Lehmann's and Ritz's bounds from two functions for a well between two plateaus

(a) A particle on the line has H = −d²/dx² + V with V = 8 tanh⁴x + (1/2) tanh²x + (1/2) tanh x (ħ²/2m = 1). E₀ < E₁ < … are its levels. Enclose E₀ and E₁ with 2 × 2 matrices.
(b) As in (a), with V = 8 tanh⁴x + tanh²x + (1/2) tanh x.
(c) As in (a), with V = 8 tanh⁴x + 4 tanh²x + (1/2) tanh x.

Bounds, including those on roots, are rounded outwards (lower ones down, upper ones up). Percentage gaps come from the rounded numbers as printed.

(a) Put t = tanh x ∈ (−1, 1), so that t′ = 1 − t² and V = 8t⁴ + t²/2 + t/2, which tends to 8 on the left and 9 on the right.

Let E₂ mean the edge of the continuum if there is no third level. The Rosen–Morse potential V₀ = 12t² + t/2 has levels eₙ = 12 − (3 − n)² − (1/16)/(3 − n)² while 3 − n > 1/2, and a continuum from 23/2. Since
  V − V₀ + 25/6 = 8t⁴ − 23t²/2 + 25/6 = 8(t² − 23/32)² + 13/384 ≥ 0
min–max gives E₂ ≥ 175/16 − 25/6 = 325/48 > 20/3.

Put K = H − 20/3, and take χ₁ = φ = (sech x)^(3/2) and χ₂ = tφ. Then Kχ₁ = (8t⁴ − 13t²/4 + t/2 − 31/6)φ and Kχ₂ = (8t⁵ − 33t³/4 + t²/2 − t/6)φ. Averaging over the normalized φ², (n + 3)⟨tⁿ⁺¹⟩ = n⟨tⁿ⁻¹⟩, so ⟨t⟩ = 0, ⟨t²⟩ = 1/4, ⟨t³⟩ = 0, ⟨t⁴⟩ = 1/8, ⟨t⁵⟩ = 0, ⟨t⁶⟩ = 5/64, ⟨t⁷⟩ = 0, ⟨t⁸⟩ = 7/128, ⟨t⁹⟩ = 0 and ⟨t¹⁰⟩ = 21/512. Then
  A₁₁ = (χ₁, Kχ₁) = ⟨8t⁴ − 13t²/4 + t/2 − 31/6⟩ = 1 − 13/16 − 31/6 = −239/48
  A₁₂ = (χ₁, Kχ₂) = ⟨8t⁵ − 33t³/4 + t²/2 − t/6⟩ = 1/8
  A₂₂ = (χ₂, Kχ₂) = ⟨8t⁶ − 33t⁴/4 + t³/2 − t²/6⟩ = 5/8 − 33/32 − 1/24 = −43/96
  B₁₁ = (Kχ₁, Kχ₁) = ⟨64t⁸ − 52t⁶ + 8t⁵ − 3461t⁴/48 − 13t³/4 + 203t²/6 − 31t/6 + 961/36⟩ = 7/2 − 65/16 − 3461/384 + 203/24 + 961/36 = 29465/1152
  B₁₂ = (Kχ₁, Kχ₂) = ⟨64t⁹ − 92t⁷ + 8t⁶ − 761t⁵/48 − 23t⁴/4 + 521t³/12 − 8t²/3 + 31t/36⟩ = 5/8 − 23/32 − 2/3 = −73/96
  B₂₂ = (Kχ₂, Kχ₂) = ⟨64t¹⁰ − 132t⁸ + 8t⁷ + 3139t⁶/48 − 33t⁵/4 + 3t⁴ − t³/6 + t²/36⟩ = 21/8 − 231/32 + 15695/3072 + 3/8 + 1/144 = 8269/9216
and the overlaps are S = [[1, 0], [0, 1/4]]. A is negative definite, with determinant 10205/4608.

Write E = 20/3 − s. Ritz's det(A + sS) = 0 is 1152s² − 7800s + 10205 = 0, with roots of at least 4.998 and 1.772. Lehmann's det(B + sA) = 0 is 23512320s² − 167044200s + 237507077 = 0, with roots of at most 5.139 and 1.966. The latter is Ritz's method for 1/K on the vectors Kχ, and gives lower bounds on E₀ and E₁, since K has no third negative level.

So 1.527 ≤ E₀ ≤ 1.669 and 4.700 ≤ E₁ ≤ 4.895, gaps of 4.3% and 5.9% of the numerical spacing. The uncertified numerical values are 1.5581 and 4.8399.

(b) Put t = tanh x ∈ (−1, 1), so that t′ = 1 − t² and V = 8t⁴ + t² + t/2, which tends to 17/2 on the left and 19/2 on the right.

The Rosen–Morse potential V₀ = 12t² + t/2 has levels eₙ = 12 − (3 − n)² − (1/16)/(3 − n)² while 3 − n > 1/2, and a continuum from 23/2. Since
  V − V₀ + 19/5 = 8t⁴ − 11t² + 19/5 = 8(t² − 11/16)² + 3/160 ≥ 0
min–max gives E₂ ≥ 175/16 − 19/5 = 571/80 > 57/8.

Put K = H − 57/8, and take χ₁ = φ = (sech x)^(3/2) and χ₂ = tφ. Then Kχ₁ = (8t⁴ − 11t²/4 + t/2 − 45/8)φ and Kχ₂ = (8t⁵ − 31t³/4 + t²/2 − 5t/8)φ. Averaging over the normalized φ², (n + 3)⟨tⁿ⁺¹⟩ = n⟨tⁿ⁻¹⟩, so ⟨t⟩ = 0, ⟨t²⟩ = 1/4, ⟨t³⟩ = 0, ⟨t⁴⟩ = 1/8, ⟨t⁵⟩ = 0, ⟨t⁶⟩ = 5/64, ⟨t⁷⟩ = 0, ⟨t⁸⟩ = 7/128, ⟨t⁹⟩ = 0 and ⟨t¹⁰⟩ = 21/512. Then
  A₁₁ = (χ₁, Kχ₁) = ⟨8t⁴ − 11t²/4 + t/2 − 45/8⟩ = 1 − 11/16 − 45/8 = −85/16
  A₁₂ = (χ₁, Kχ₂) = ⟨8t⁵ − 31t³/4 + t²/2 − 5t/8⟩ = 1/8
  A₂₂ = (χ₂, Kχ₂) = ⟨8t⁶ − 31t⁴/4 + t³/2 − 5t²/8⟩ = 5/8 − 31/32 − 5/32 = −1/2
  B₁₁ = (Kχ₁, Kχ₁) = ⟨64t⁸ − 44t⁶ + 8t⁵ − 1319t⁴/16 − 11t³/4 + 499t²/16 − 45t/8 + 2025/64⟩ = 7/2 − 55/16 − 1319/128 + 499/64 + 2025/64 = 3737/128
  B₁₂ = (Kχ₁, Kχ₂) = ⟨64t⁹ − 84t⁷ + 8t⁶ − 459t⁵/16 − 21t⁴/4 + 729t³/16 − 25t²/8 + 225t/64⟩ = 5/8 − 21/32 − 25/32 = −13/16
  B₂₂ = (Kχ₂, Kχ₂) = ⟨64t¹⁰ − 124t⁸ + 8t⁷ + 801t⁶/16 − 31t⁵/4 + 159t⁴/16 − 5t³/8 + 25t²/64⟩ = 21/8 − 217/32 + 4005/1024 + 159/128 + 25/256 = 1121/1024
and the overlaps are S = [[1, 0], [0, 1/4]]. A is negative definite, with determinant 169/64.

Write E = 57/8 − s. Ritz's det(A + sS) = 0 is 16s² − 117s + 169 = 0, with roots of at least 5.331 and 1.981. Lehmann's det(B + sA) = 0 is 346112s² − 2649000s + 4102649 = 0, with roots of at most 5.498 and 2.157.

So 1.627 ≤ E₀ ≤ 1.794 and 4.968 ≤ E₁ ≤ 5.144, gaps of 4.9% and 5.1% of the numerical spacing. The uncertified numerical values are 1.6565 and 5.0837.

(c) Put t = tanh x ∈ (−1, 1), so that t′ = 1 − t² and V = 8t⁴ + 4t² + t/2, which tends to 23/2 on the left and 25/2 on the right.

The Rosen–Morse potential V₀ = 130t²/9 + 4t/9 has levels eₙ = 130/9 − (10/3 − n)² − (4/81)/(10/3 − n)² while 10/3 − n > √2/3, and a continuum from 14. Since
  V − V₀ + 7/2 = 8t⁴ − 94t²/9 + t/18 + 7/2 = 8(t² − 13/20)² + (t + 1)(1/10 − 2t/45) + 1/50 ≥ 0
min–max gives E₂ ≥ 455/36 − 7/2 = 329/36 > 9.

Put K = H − 9, and take χ₁ = φ = e^(−x/2) sech²x and χ₂ = tφ. Then Kχ₁ = (8t⁴ − 2t² − 3t/2 − 29/4)φ and Kχ₂ = (8t⁵ − 8t³ − 5t²/2 − 5t/4 + 1)φ. Averaging over the normalized φ², (n + 4)⟨tⁿ⁺¹⟩ = n⟨tⁿ⁻¹⟩ − ⟨tⁿ⟩, so ⟨t⟩ = −1/4, ⟨t²⟩ = 1/4, ⟨t³⟩ = −1/8, ⟨t⁴⟩ = 1/8, ⟨t⁵⟩ = −5/64, ⟨t⁶⟩ = 5/64, ⟨t⁷⟩ = −7/128, ⟨t⁸⟩ = 7/128, ⟨t⁹⟩ = −21/512 and ⟨t¹⁰⟩ = 21/512. Then
  A₁₁ = (χ₁, Kχ₁) = ⟨8t⁴ − 2t² − 3t/2 − 29/4⟩ = 1 − 1/2 + 3/8 − 29/4 = −51/8
  A₁₂ = (χ₁, Kχ₂) = ⟨8t⁵ − 8t³ − 5t²/2 − 5t/4 + 1⟩ = −5/8 + 1 − 5/8 + 5/16 + 1 = 17/16
  A₂₂ = (χ₂, Kχ₂) = ⟨8t⁶ − 8t⁴ − 5t³/2 − 5t²/4 + t⟩ = 5/8 − 1 + 5/16 − 5/16 − 1/4 = −5/8
  B₁₁ = (Kχ₁, Kχ₁) = ⟨64t⁸ − 32t⁶ − 24t⁵ − 112t⁴ + 6t³ + 125t²/4 + 87t/4 + 841/16⟩ = 7/2 − 5/2 + 15/8 − 14 − 3/4 + 125/16 − 87/16 + 841/16 = 689/16
  B₁₂ = (Kχ₁, Kχ₂) = ⟨64t⁹ − 80t⁷ − 32t⁶ − 52t⁵ + 25t⁴ + 257t³/4 + 18t² + 121t/16 − 29/4⟩ = −21/8 + 35/8 − 5/2 + 65/16 + 25/8 − 257/32 + 9/2 − 121/64 − 29/4 = −399/64
  B₂₂ = (Kχ₂, Kχ₂) = ⟨64t¹⁰ − 128t⁸ − 40t⁷ + 44t⁶ + 56t⁵ + 105t⁴/4 − 39t³/4 − 55t²/16 − 5t/2 + 1⟩ = 21/8 − 7 + 35/16 + 55/16 − 35/8 + 105/32 + 39/32 − 55/64 + 5/8 + 1 = 137/64
and the overlaps are S = [[1, −1/4], [−1/4, 1/4]]. A is negative definite, with determinant 731/256.

Write E = 9 − s. Ritz's det(A + sS) = 0 is 48s² − 432s + 731 = 0, with roots of at least 6.74 and 2.259. Lehmann's det(B + sA) = 0 is 11696s² − 111872s + 218371 = 0, with roots of at most 6.833 and 2.733.

So 2.167 ≤ E₀ ≤ 2.260 and 6.267 ≤ E₁ ≤ 6.741, gaps of 2.2% and 11% of the numerical spacing. The uncertified numerical values are 2.1913 and 6.4522.